A few dressed operators in place of all of T1 and T2: 6 electrons in 5 orbitals of the molecule BC1=NC1

The molecule C₂H₄BN (SMILES BC1=NC1, with its heavy atoms numbered from the left). Bond lengths in Å: N–C4 1.45; C2–C4 1.49. We keep 6 electrons in 5 localized RHF/6-31G* orbitals, and freeze the other 22. Filled in the mean field: 1 = σ(N–C4), 2 = σ(C2–C4), 3 = sp(N). Empty: 4 = σ*(C2–C4), 5 = σ*(N–C4).

H = Σ h_pq E_pq + ½ Σ (pq|rs)(E_pq E_rs − δ_qr E_ps), where E_pq = a_p†a_q + b_p†b_q, and a and b annihilate up and down electrons. Our bounds are for this finite model, defined by these rounded integrals, with h_pq = h_qp, (pq|rs) = (qp|rs) = (rs|pq) and all others zero. Repulsion integrals under 12 were replaced by their mean field. All energies are in millihartree.
h11 = −3210, h22 = −2671, h33 = −2907, h44 = −1946, h55 = −2359, h12 = −323, h13 = −158, h14 = 124, h15 = −219, h23 = 124, h24 = 92, h25 = 53, h35 = −107, h45 = −7
(11|11) = 693, (11|22) = 418, (11|33) = 492, (11|44) = 442, (11|55) = 637, (22|22) = 616, (22|33) = 287, (22|44) = 583, (22|55) = 426, (33|33) = 758, (33|44) = 300, (33|55) = 501, (44|44) = 603, (44|55) = 456, (55|55) = 638
(12|12) = 20, (13|13) = 33, (14|14) = 18, (15|15) = 164, (24|24) = 144, (25|25) = 17, (35|35) = 45, (45|45) = 21
(11|12) = 35, (11|13) = 35, (11|14) = −49, (11|15) = 36, (11|23) = −18, (11|24) = −52, (11|35) = 53, (11|45) = 16, (22|12) = 28, (22|13) = −14, (22|15) = −53, (22|23) = −26, (22|25) = −38, (22|35) = 24, (22|45) = 27, (33|12) = 25, (33|13) = 20, (33|14) = −30, (33|15) = 153, (33|35) = −24, (44|12) = 26, (44|13) = −13, (44|15) = −63, (44|23) = −24, (44|25) = −31, (44|35) = 25, (44|45) = 28, (55|12) = 28, (55|13) = 19, (55|14) = −40, (55|15) = 25, (55|23) = −15, (55|24) = −69, (55|35) = 38, (55|45) = 17
(12|14) = −12, (12|15) = 15, (12|24) = 14, (12|25) = −13, (12|45) = 12, (13|15) = 22, (13|35) = 32, (14|45) = −12, (15|24) = 54, (15|45) = −22, (24|35) = −17, (24|45) = −12, (25|45) = −15

Can we bound the energy E of the lowest singlet to within 0.1 with a few well-chosen sums of cubic operators? The variational 2-RDM (two-electron reduced density matrix) lower bound, or bootstrap, is a semidefinite program. Its unknowns are the one- and two-body moments (expectation values), and it minimizes ⟨H⟩ under conditions that the true state meets. The moments that it finds, the minimizer, need not be those of any state. They can be taken real, and averaged over spin rotations. We start with the sum rules ⟨N⟩ = 6, ⟨E_pq N⟩ = 6⟨E_pq⟩ and ⟨S²⟩ = 0, and with ⟨O†O⟩ ≥ 0 for every O that removes two electrons (the P condition), adds two (Q) or moves one (G). The three-index conditions T1 and T2 are large, so we impose them only on a few chosen operators, such as eigenvectors of their matrices at the current minimizer. Each can give a separate inequality, or a row of a small matrix, which covers their combinations too. At each step we try further conditions, shortlist them by their results, and from that list keep the cheapest that meets the target, or else the cheapest that gains at least nine tenths as much as the best.

For orbital 1, say, α1 = a1†a1, β1 = b1†b1, α1′ = 1 − α1, n1 = E11, m1 = 2 − n1, S1 is its spin, and d1 projects on double occupation. A configuration lists the number of electrons in each orbital. The upper bound comes from a trial state, here the lowest singlet eigenvector, at −10863.532. Its main configurations, with their weights rounded down, are 22200 97.7%, 02202 0.92%, 20220 0.78%, 11211 0.25%, 22002 0.05%, 21111 0.04%. Numbers are computed in floating point unless they are called proved. Proved bounds are rounded outwards. Unproved energies and gains can be off by 1 in their last digit, as we round them so that they add up. Working uses the printed numbers, an expectation value given without working uses the unrounded moments, and a 0 may be a small number rounded.

Step 1. P, Q and G give −10864.334, which leaves a gap of 0.802. We show a few of the moments, rounded, in units of 10⁻⁴. We mostly pick ones that differ a lot from the trial state's, or that a test below depends on.
moment | meaning | trial state | minimizer
m1m2 | holes in σ(N–C4) times holes in σ(C2–C4) | 37 | 68
m1n4 | holes in σ(N–C4) times electrons in σ*(C2–C4) | 43 | 76
m2n5 | holes in σ(C2–C4) times electrons in σ*(N–C4) | 49 | 86
n4n5 | electrons in σ*(C2–C4) times electrons in σ*(N–C4) | 38 | 79
E21² | a pair from σ(N–C4) to σ(C2–C4) | 37 | 69
E42² | a pair from σ(C2–C4) to σ*(C2–C4) | −1778 | −1810
E41E52 | electrons from σ(N–C4) to σ*(C2–C4) and from σ(C2–C4) to σ*(N–C4) | 348 | 247
Against the trial state, the minimizer changes the terms of H that move no electrons by +1.48. Among the others, it saves most on moving a pair from σ(C2–C4) to σ*(C2–C4) (−0.45), then two electrons from σ(N–C4) and σ(C2–C4) to σ*(C2–C4) and σ*(N–C4) (−0.44), then a pair from σ(N–C4) to σ*(N–C4) (−0.40).
With K = n4 + n5 electrons excited, ⟨K(K − 1)⟩/⟨K⟩ would be 1 for double excitations alone. It is 1.02 in the trial state and 1.20 in the minimizer, whose excitations come in larger bunches.

Erdahl's T1 condition is ⟨O†O + OO†⟩ ≥ 0 for any sum O of products of three annihilators. The three-body terms cancel. T2 is like T1, but for products of a creator followed by two annihilators.
We count one eigenvector for each spin multiplet, and mark the quartets with a star. T1's lowest eigenvalues are −11, −9.2, −8.7, −6.6, −5.9, −4.4, −2.8, −2.0, −0.3. T2's lowest eigenvalues are −19, −18, −16, −15, −15, −12, −12*, −11, −11. The lowest eigenvector of T2 begins 0.27 a1†a2b1 + 0.27 a1†a4b2 + 0.25 a1†a5b1 + 0.22 b5†b5b1 − 0.22 a1†a4b1. These terms carry 31% of its weight, and on their own give ⟨O†O + OO†⟩ = 10, so the small terms are what makes it negative.

To find the numbered tests, we scan thousands of simple three-index inequalities at the minimizer, and pick a few that it breaks, favouring short ones with a large estimated gain.

(1) This tests the amplitude for moving a pair from σ(N–C4) to σ(C2–C4) with the T2 operators u = b1†a2a4, v = b4†a2a4 and w = b2†a1a4, writing (u,v) for ⟨u†v + vu†⟩.
(u,u) = ⟨β1′α2α4 + β1α2′α4′⟩ = ⟨½ m2 − ¼ m1m2 + ¼ m1n4 − ¼ m2n4 + ⅓ S1·S2 + ⅓ S1·S4 + ⅓ S2·S4⟩ = ½(211) − ¼(68) + ¼(76) − ¼(379) + ⅓(−13) + ⅓(8) + ⅓(−22) = 3.75
(v,v) = ⟨α2α4β4′ + α2′α4′β4⟩ = ⟨½ n4 − d4 + ⅔ S2·S4⟩ = ½(213) − 89 + ⅔(−22) ≈ 2.8
(w,w) = ⟨α1β2′α4 + α1′β2α4′⟩ = ⟨½ m1 − ¼ m1m2 − ¼ m1n4 + ¼ m2n4 + ⅓ S1·S2 + ⅓ S1·S4 + ⅓ S2·S4⟩ = ½(234) − ¼(68) − ¼(76) + ¼(379) + ⅓(−13) + ⅓(8) + ⅓(−22) ≈ 167
(u,v) = ⟨b4†b1α2′ − b4†b1α4⟩ = ⟨−½ E41n4 + ⅓ E41m2 − ⅙ E42E21⟩ = −½(5) + ⅓(7) − ⅙(−8) ≈ 1.2
(u,w) = ⟨−a2†b2†b1a1⟩ = ⟨−½ E21²⟩ = −½(69) = −34.5
(v,w) = ⟨−a1†b4†b2a2⟩ = ⟨−½ E12E42⟩ = −½(−10) = 5
For O = 6u − 2v + w, (O,O) = 36(3.75) + 4(2.8) + 167 − 24(1.2) + 12(−34.5) − 4(5) ≈ −150, which is impossible. The trial state gives 59. Mixing in 150/209 ≈ 72% of the trial state would repair it, so alone it can close at most that much of the gap.

T2′ extends T2 by letting each of its two squares add its own single annihilators, on any of the same orbitals, to O. Three sets in braces give the orbitals for each of O's three factors. Eigenvectors halfway to the trial state are taken at the mean of its moments and the minimizer's. Hastings's perturbative operators are [T, a_p] for empty p and [T†, a_p] for filled p, where T = ½ Σ (pi|qj) E_pi E_qj/(ε_i + ε_j − ε_p − ε_q), over filled i, j and empty p, q, has the double excitations of first-order perturbation theory, and ε is the diagonal of the Fock matrix.
A condition's cost is its number of Lagrange multipliers: one for an equation or inequality, and r(r + 1)/2 for each spin block with r rows, which makes 1000 for P, Q and G. Its gain is the rise in the bound when we add it and solve again.
condition | cost | gain
lowest T1 eigenvector | 1 | 0.064
(1) alone | 1 | 0.072
7 lowest T1 eigenvectors as separate inequalities | 7 | 0.253
7 lowest T2 eigenvectors as separate inequalities | 7 | 0.206
7 lowest T2 eigenvectors as one matrix | 22 | 0.284
7 lowest T2 eigenvectors halfway to the trial state as one matrix | 22 | 0.348
7 lowest T1 eigenvectors as one matrix | 28 | 0.311
7 lowest T1 eigenvectors halfway to the trial state as one matrix | 28 | 0.422
14 lowest T2 eigenvectors as one matrix | 72 | 0.380
T2′ on the commutators [H, a_p] | 120 | 0.000
T2′ on the perturbative operators | 120 | 0.029
T1 on {2,4}{1,4,5}{2,4,5} | 146 | 0.327
We keep the 7 lowest T1 eigenvectors halfway to the trial state as one matrix, and the gap falls to 0.380.

Step 2. The unit is now 10⁻⁵.
moment | meaning | trial state | minimizer
d5 | σ*(N–C4) doubly occupied | 1059 | 1077
m2m3 | holes in σ(C2–C4) times holes in sp(N) | 56 | 99
m3n4 | holes in sp(N) times electrons in σ*(C2–C4) | 62 | 112
E21E54 | electrons from σ(N–C4) to σ(C2–C4) and from σ*(C2–C4) to σ*(N–C4) | −1309 | −1401
E51E42 | electrons from σ(N–C4) to σ*(N–C4) and from σ(C2–C4) to σ*(C2–C4) | −10018 | −10352

T1's lowest eigenvalues are −37, −31, −17, −15, −8.9, −8.0, −3.6, −2.8, −0.6. T2's lowest eigenvalues are −55, −53, −50, −47, −43, −40, −38*, −34, −34*. The lowest eigenvector of T2 begins 0.34 a1†a5b1 − 0.28 b2†b4b1 + 0.28 a4†a5b1 + 0.26 a5†a5b1 − 0.25 a5†b5a4. These terms carry 40% of its weight, and on their own give ⟨O†O + OO†⟩ = 194.

(2) This tests the amplitude for moving two electrons from σ(N–C4) and σ*(C2–C4) to σ(C2–C4) and σ*(N–C4) with the T2 operators u = b5†a2a5, v = b5†a1a4 and w = b5†a3a4.
(u,u) = ⟨α2α5β5′ + α2′α5′β5⟩ = ⟨½ n5 − d5 + ⅔ S2·S5⟩ = 193
(v,v) = ⟨α1α4β5′ + α1′α4′β5⟩ = ⟨½ n4 − ¼ m1n4 + ¼ m1n5 − ¼ n4n5 + ⅓ S1·S4 + ⅓ S1·S5 + ⅓ S4·S5⟩ = 1800
(w,w) = ⟨α3α4β5′ + α3′α4′β5⟩ = ⟨½ n4 − ¼ m3n4 + ¼ m3n5 − ¼ n4n5 + ⅓ S3·S4 + ⅓ S3·S5 + ⅓ S4·S5⟩ = 953
(u,v) = ⟨a2†a5†a4a1⟩ = ⟨⅙ E21E54 − ⅙ E51E24⟩ = −569
(u,w) = ⟨a2†a5†a4a3⟩ = ⟨⅙ E23E54 − ⅙ E53E24⟩ = 173
(v,w) = ⟨a3†a1α4 − a3†a1β5⟩ = ⟨⅙ E31n4 − ⅓ E31n5 − ⅙ E41E34 − ⅙ E51E35⟩ = −97
For O = 13u + 4v − 2w, (O,O) = 169(193) + 16(1800) + 4(953) + 104(−569) − 52(173) − 16(−97) = −1391, which is impossible. The trial state gives 1052. So alone it can close at most 1391/2443 ≈ 57% of the gap.

condition | cost | gain
lowest T1 eigenvector | 1 | 0.024
(2) alone | 1 | 0.008
7 lowest T1 eigenvectors as separate inequalities | 7 | 0.045
7 lowest T2 eigenvectors as separate inequalities | 7 | 0.064
7 lowest T2 eigenvectors as one matrix | 22 | 0.074
7 lowest T2 eigenvectors halfway to the trial state as one matrix | 22 | 0.086
7 lowest T1 eigenvectors as one matrix | 28 | 0.082
14 lowest T2 eigenvectors as one matrix | 81 | 0.138
7 lowest T1 eigenvectors in one matrix with those kept | 105 | 0.117
We keep the 14 lowest T2 eigenvectors as one matrix, and the gap falls to 0.242.

Step 3. The unit is now 10⁻⁶.
moment | meaning | trial state | minimizer
d5 | σ*(N–C4) doubly occupied | 10595 | 10754
m2n4 | holes in σ(C2–C4) times electrons in σ*(C2–C4) | 35973 | 36293
S1·S2 | spin correlation of σ(N–C4) and σ(C2–C4) | −920 | −782
S4·S5 | spin correlation of σ*(C2–C4) and σ*(N–C4) | −631 | −489
E51² | a pair from σ(N–C4) to σ*(N–C4) | −192017 | −193113

T1's lowest eigenvalues are −185, −157, −106, −91, −81, −57, −15. T2's lowest eigenvalues are −341, −308, −283, −269, −243, −228, −215*, −207, −189. The lowest eigenvector of T2 begins 0.37 a5†b4a2 + 0.33 a2†a5b2 + 0.29 b5†b4b2 − 0.23 a2†b5a2 − 0.20 a4†b4a2. These terms carry 42% of its weight, and on their own give ⟨O†O + OO†⟩ = 52842.

(3) This tests the amplitude for moving an electron from σ(N–C4) to sp(N) with the T2 operators u = b5†a1a5, v = b5†a2a4 and w = b5†a3a5.
(u,u) = ⟨α1α5β5′ + α1′α5′β5⟩ = ⟨½ n5 − d5 + ⅔ S1·S5⟩ = 370
(v,v) = ⟨α2α4β5′ + α2′α4′β5⟩ = ⟨½ n4 − ¼ m2n4 + ¼ m2n5 − ¼ n4n5 + ⅓ S2·S4 + ⅓ S2·S5 + ⅓ S4·S5⟩ = 598
(w,w) = ⟨α3α5β5′ + α3′α5′β5⟩ = ⟨½ n5 − d5 + ⅔ S3·S5⟩ = 1354
(u,v) = ⟨a1†a5†a4a2⟩ = ⟨⅙ E12E54 − ⅙ E52E14⟩ = −290
(u,w) = ⟨a3†a1α5 − a3†a1β5⟩ = ⟨−⅙ E31n5 − ⅓ E51E35⟩ = 547
(v,w) = ⟨a3†a5†a4a2⟩ = ⟨⅙ E32E54 − ⅙ E52E34⟩ = 86
For O = 7u + 4v − 3w, (O,O) = 49(370) + 16(598) + 9(1354) + 56(−290) − 42(547) − 24(86) = −1394, which is impossible. The trial state gives 671.

To search for good orbitals for a type of condition, we estimate the gains of many choices, solve with up to three of the most promising, and list the best. Other candidates may just take the orbitals of a numbered test. In all we solve with 11 conditions, and list 10.
condition | cost | gain
lowest T1 eigenvector | 1 | 0.021
(3) with any coefficients | 6 | 0.004
7 lowest T1 eigenvectors as separate inequalities | 7 | 0.039
7 lowest T2 eigenvectors as separate inequalities | 7 | 0.057
7 lowest T2 eigenvectors as one matrix | 22 | 0.065
7 lowest T1 eigenvectors as one matrix | 28 | 0.060
14 lowest T2 eigenvectors as one matrix | 72 | 0.085
7 lowest T1 eigenvectors in one matrix with those kept | 105 | 0.083
T1 on {1,2}{2,4}{1,4,5} | 130 | 0.021
7 lowest T2 eigenvectors in one matrix with those kept | 177 | 0.098
We keep the 7 lowest T2 eigenvectors in one matrix with those kept, and the gap falls to 0.144.

Step 4. The unit is now 10⁻⁵.
moment | meaning | trial state | minimizer
S1·S2 | spin correlation of σ(N–C4) and σ(C2–C4) | −92 | −82
S1·S5 | spin correlation of σ(N–C4) and σ*(N–C4) | −186 | −178
S4·S5 | spin correlation of σ*(C2–C4) and σ*(N–C4) | −63 | −56
E51² | a pair from σ(N–C4) to σ*(N–C4) | −19202 | −19290
E53² | a pair from sp(N) to σ*(N–C4) | −4745 | −4847
Against the trial state, the minimizer changes the terms of H that move no electrons by −0.098. Among the others, it saves most on moving a pair from σ(N–C4) to σ*(N–C4) (−0.145), then a pair from sp(N) to σ*(N–C4) (−0.046).

T1's lowest eigenvalues are −8.4, −6.2, −4.7, −3.1, −2.0, −0.8. T2's lowest eigenvalues are −11, −11, −9.7, −9.1, −8.3*, −8.0, −7.8, −6.7, −6.5*. The lowest eigenvector of T2 begins 0.34 a1†a4b1 + 0.25 b4†b4b2 + 0.22 a4†b4a4 + 0.21 b1†b4b2 + 0.18 a1†b1a1. These terms carry 30% of its weight, and on their own give ⟨O†O + OO†⟩ = 3396.

condition | cost | gain
6 lowest T1 eigenvectors as separate inequalities | 6 | 0.018
7 lowest T2 eigenvectors as separate inequalities | 7 | 0.025
5 lowest T1 eigenvectors halfway to the trial state as one matrix | 15 | 0.030
6 lowest T1 eigenvectors as one matrix | 21 | 0.027
7 lowest T2 eigenvectors as one matrix | 22 | 0.032
14 lowest T2 eigenvectors as one matrix | 65 | 0.045
6 lowest T1 eigenvectors in one matrix with those kept | 91 | 0.032
7 lowest T2 eigenvectors in one matrix with those kept | 310 | 0.050
We keep the 14 lowest T2 eigenvectors as one matrix, and the gap falls to 0.099.

These four additions cost 351, and meet the target. Leaving out each addition in turn would lose 0.001, 0.000, 0.068 and 0.045. So step 2's addition, the costliest that the target can spare, could now be dropped, which would save 81 and leave a gap of 0.099. For comparison, P, Q and G would leave 0.148 with all of T1 at a cost of 875, or 0.002 with all of T2′ at a cost of 10455.

For the conditions that we kept, the Lagrange multipliers write H as a constant plus terms with nonnegative expectation values (a sum-of-squares certificate, too long to print). Rounding them and the trial state, checking in exact arithmetic and rounding the result outwards proves −10863.632 ≤ E ≤ −10863.532.
Evaluating the certificate in the trial state shows where the remaining gap is, rounded so as to add up: 0.002 in P, 0.007 in Q, 0.044 in G, 0.002 in step 1's addition, 0.033 in step 3's addition and 0.011 in step 4's addition. The other condition has under 0.001.